The 4fφ level of Be³⁺ beside an antiproton at R = 2 bohr

An electron in ℝ³ has H = −½Δ − 4/r_A + 1/r_B in atomic units, with A and B fixed 2 apart. In ξ = (r_A+r_B)/2 and η = (r_B−r_A)/2, 4fφ has axial angular momentum m = 3, no node in ξ and no node in η. We enclose the 4fφ eigenvalue E.

Bounds are rounded outwards (lower ones down, upper ones up). Gaps and percentages come from the printed numbers, unless stated otherwise.

At R = 0 the level is the 4f state of charge 3, at −9/32. At large R, 4fφ becomes A's n = 4 parabolic state with n₁ = 0, n₂ = 0, at −1/2. The united-atom series −9/32 − (1/224)R² estimates −0.2991, without proof.

With E = −(1/2)p², 2r_Ar_B(H−E) splits into
X = −∂(ξ²−1)∂ + 9/(ξ²−1) + p²(ξ²−1) − 6ξ on ξ > 1 and Y = −∂(1−η²)∂ + 9/(1−η²) + p²(1−η²) − 10η on |η| < 1.
Let α be X's lowest eigenvalue, and β Y's lowest. Both grow with p, and they cancel at the p of 4fφ. So any p and λ with α ≥ λ ≥ −β prove E ≥ −(1/2)p², and the reverse inequalities prove the reverse.

For a lower bound take p = 0.775 and λ = −11.1, and put ν = 6/2p = 120/31 and x = 1.55(ξ−1). Expand in Laguerre functions, f = x^(3/2) e^(−x/2) Σ cₖLₖ⁽³⁾(x), whose squared norms go as the binomials C(k+3,3). X is the diagonal 3.1(k+2) − ν(ν−1) − 6, plus D†D with D = x d/dx + x/2 − 89/31, minus 6.975/(x+3.1). D†D is a sum of squares that link neighbouring k. The last term is −9/4 plus more squares, since f²x/(x+3.1) is the minimum of (f−d)² + xd²/3.1 over a second series d with coefficients dₖ. Dropping the squares that reach k ≥ 2 can only lower X + 11.1. It leaves a diagonal tail ≥ 4.13 and this form, exact in the proof and rounded here:
−2.063c₀² + 4.146c₁² + (1.371c₀ + 4c₁)² + 2.25(c₀ − d₀)² + 9(c₁ − d₁)² + 2.903(d₀ − d₁)².
Gaussian elimination, here and below on the exact form, gives the pivots 5.15 (d₀), 1.08 (c₀), 8.78 (d₁), 0.636 (c₁). Each negative one counts an eigenvalue under λ, and with no negative pivot, α ≥ −11.1.

On series Σ (2l+1)uₗPₗ⁽³⁾(η) of associated Legendre functions, Y − 11.1 has the form Σ C(l+3,6)[(2l+1)(l²+l−21.1)uₗ² + 10(l+4)(uₗ−uₗ₊₁)² + 0.600625(l+4)(l+5)(uₗ−uₗ₊₂)²/(2l+3)]. Dropping the squares that reach l ≥ 7 leaves a tail ≥ 34.9 and this symmetric 4×4 band matrix:
l | diagonal | to l+1 | to l+2 | pivot
3 | 10.04 | −70 | −3.737 | 10.0
4 | 588.2 | −560 | −27.52 | 100
5 | 5825 | −2520 | – | 2390
6 | 25370 | – | – | 22355
With no negative pivot, β ≥ 11.1 and E ≥ −(1/2)(0.775)² ≥ −0.3004.

For an upper bound keep every square, but set the coefficients with k ≥ 2 or l ≥ 7 to zero, which can only raise α and β. At p = 0.77, λ = −11.2 and ν = 300/77, X + 11.2 gives
−2.174c₀² + 3.626c₁² + (1.396c₀ + 4c₁)² + 4(0.3961c₁)² + 2.25(c₀ − d₀)² + 9(c₁ − d₁)² + 2.922(d₀ − d₁)² + 14.61d₁²,
which is about −0.28 at (d₀, c₀, d₁, c₁) = (2, 5, 0, −1), so α < −11.2. Y − 11.2 gives Σ C(l+3,6)[(2l+1)(l²+l−21.2)uₗ² + 10(l+4)(uₗ−uₗ₊₁)² + 0.5929(l+4)(l+5)(uₗ−uₗ₊₂)²/(2l+3)], which is about −213 at (u₃, u₄, u₅, u₆) = (100, 13, 1, 0). So β < 11.2 and E < −0.2964.

Keeping N Laguerre and L Legendre terms, and tuning p, gives these bounds on E. The spreads are the distances between the two bounds on α, and on β, at the true p.
N | L | α spread | β spread | lower | upper | gap/(−E) | time
0 | 0 | – | – | −0.751 | none | – | 7 ms
2 | 2 | 0.04 | 3 | −0.375 | −0.294 | 27% | 7 ms
2 | 4 | 0.04 | 0.005 | −0.29808 | −0.29725 | 0.28% | 6 ms
3 | 6 | 0.0004 | 9×10⁻⁷ | −0.2975137 | −0.2975048 | 0.0030% | 8 ms
4 | 6 | 2×10⁻⁵ | 9×10⁻⁷ | −0.29750870 | −0.29750822 | 0.00016% | 8 ms
5 | 6 | 2×10⁻⁶ | 9×10⁻⁷ | −0.297508465 | −0.297508403 | 2.1×10⁻⁵% | 7 ms
6 | 8 | 3×10⁻⁷ | 4×10⁻¹¹ | −0.2975084263 | −0.2975084207 | 1.9×10⁻⁶% | 8 ms
The first row, with no squares, solves 8p + 3/p − 9/p² = 6.25. With long cuts but one whole group of squares omitted, the bound is −0.607 without 10(1−η) (104% too low), −0.328 without the differences of the dₖ (10% too low), −0.316 without D†D (6.2% too low) and −0.309 without p²(1−η²) (3.9% too low). The estimate −0.2991 was 0.53% too low.

Uncertified, the eigenfunctions of X and Y for 4fφ have ⟨ξ⟩ = 4.696, ⟨ξ²⟩ = 24.75, ⟨η⟩ = 0.254 and ⟨η²⟩ = 0.158. So ⟨1/r_A⟩ = (4.696 + 0.254)/(24.75 − 0.158) = 0.201, ⟨1/r_B⟩ = (4.696 − 0.254)/(24.75 − 0.158) = 0.181. Their unrounded values give ⟨−½Δ⟩ = 0.327 and, by the virial theorem, dE/dR = −0.015.

Changing B's charge at R = 2, cuts that reach a gap of 0.01% before rounding give:
Z_B | p | N | L | E
0 | 1.0 | 3 | 5 | [−0.50001, −0.49999]
−0.25 | 0.94 | 3 | 5 | [−0.44540, −0.44537]
−0.5 | 0.89 | 3 | 5 | [−0.39340, −0.39337]
−0.75 | 0.83 | 3 | 5 | [−0.34408, −0.34406]
−1 | 0.77 | 3 | 5 | [−0.29752, −0.29750]
−1.25 | 0.71 | 3 | 5 | [−0.25381, −0.25379]
−1.5 | 0.65 | 3 | 5 | [−0.21305, −0.21303]
The lowest m = 3 level is concave in Z_B, with slope −⟨1/r_B⟩, so the chords beside −1 prove 0.174 ≤ ⟨1/r_B⟩ ≤ 0.187.